Randomly cut springs in a harmonic body-centred tetragonal lattice: the zero-point energy

Atoms of mass 1 on the infinite body-centred tetragonal lattice (square layers, each site above the centre of a square) have one displacement x each. A site has 4 in-plane bonds and 8 interlayer bonds. A bond costs ½K(x_i − x_j)², with K = 2 (in-plane) and 1 (interlayer). Independently, with probability 1/2, each in-plane bond is removed.
Bound the quantum ground-state energy per atom, e, with ħ = 1.

Bounds and ranges, including those in percent, are rounded outwards (lower ends down, upper ends up). Gaps and other percentages come from the printed bounds.

Let ξ = 1 or 0 be the factor on an in-plane bond's stiffness, so that ξ_k = ⟨ξᵏ⟩ = 1/2 for every k ≥ 1. With D the force-constant matrix in mass-weighted coordinates, e = ½ tr √D per atom. This is 1.96823 to 1.96828 if every ξ = 1, and 1.38730 to 1.38735 if every ξ = 0. It is jointly concave in the ξ's and, as a trace norm, jointly convex in their square roots. By Jensen's inequality, the uniform crystal with ξ = 1/2 gives e ≤ 1.707, and that with ξ = 1/4 = ⟨√ξ⟩² gives e ≥ 1.556. Raising one ξ lowers D^(−1/2), and with it the slope of e in any other, so e is also concave in the probability. Two pure domains thus give e ≥ 1/2 × 1.96823 + 1/2 × 1.38730 ≥ 1.677.

At most μ₀ = 1 mode per atom can have ω > 0. The moments μ_k = tr Dᵏ per atom are sums over closed walks on the springs. Staying on one has the weight K(1/m_i + 1/m_j), and stepping to another at the same atom ±K/m. Using one in-plane bond j times brings a factor ξ_j:
μ₁ = 8 + 8ξ₁ = 12
μ₂ = 72 + 128ξ₁ + 32ξ₂ + 48ξ₁² = 164
μ₃ = 704 + 1632ξ₁ + 768ξ₂ + 1152ξ₁² + 128ξ₃ + 576ξ₁ξ₂ + 192ξ₁³ = 2424
μ₄ = 7384 + 19456ξ₁ + 12800ξ₂ + 19072ξ₁² + 4096ξ₃ + 18432ξ₁ξ₂ + 6144ξ₁³ + 512ξ₄ + 3072ξ₁ξ₃ + 1728ξ₂² + 4992ξ₁²ξ₂ + 512ξ₁⁴ = 37816

Now 2e sums ω over the modes, and μ_k sums ω²ᵏ. By Hölder's inequality, e ≤ ½√(μ₀μ₁) ≤ 1.7321 and e ≥ ½√(μ₁³/μ₂) ≥ 1.6230. Polynomials that are nonnegative for ω ≥ 0 and have no odd power beyond ω, summed over the modes, do better:
(ω − 3)²(ω − 4)²(ω² + 14ω + 61) = ω⁶ − 62ω⁴ + 2245ω² − 8232ω + 8784 ≥ 0, so 16464e ≤ 8784μ₀ + 2245μ₁ − 62μ₂ + μ₃, or e ≤ 1.6995.
ω(ω − 3)²(ω − 4)²(61ω³ + 854ω² + 4309ω + 8232) = 61ω⁸ − 3194ω⁶ + 64621ω⁴ − 762480ω² + 1185408ω ≥ 0, so 2370816e ≥ 762480μ₁ − 64621μ₂ + 3194μ₃ − 61μ₄, or e ≥ 1.6818.

Such polynomials with n double roots need the moments up to μ_2n, and the best roots are Gauss nodes. The moments are exact, from an expansion in the fluctuations of ξ with the listed number of terms.
n | μ_2n/μ_(2n−1) | terms | e ≥ | e ≤ | gap/upper bound | seconds from n − 1 to n
2 | 15.6 | 217 | 1.6822 | 1.6988 | 0.98% | 0.004
3 | 16.7 | 2205 | 1.6907 | 1.6957 | 0.29% | 0.009
4 | 17.5 | 22000 | 1.69302 | 1.69498 | 0.12% | 0.1
5 | 18.1 | 216520 | 1.69383 | 1.69476 | 0.055% | 1
6 | 18.5 | 2096218 | 1.69417 | 1.69467 | 0.030% | 14
In all, 1.69417 ≤ e ≤ 1.69467.

The random mixture lies 0.97% to 1.01% above two pure domains. At other probabilities, with n = 5:
probability | μ₁ | μ₂ | e ≥ | e ≤ | excess over domains
0.1 | 15.2 | 254.88 | 1.91531 | 1.91609 | 0.26% to 0.32%
0.25 | 14 | 219 | 1.83459 | 1.83543 | 0.63% to 0.69%
0.75 | 10 | 115 | 1.54469 | 1.54568 | 0.79% to 0.86%
0.9 | 8.8 | 88.48 | 1.45096 | 1.45191 | 0.38% to 0.46%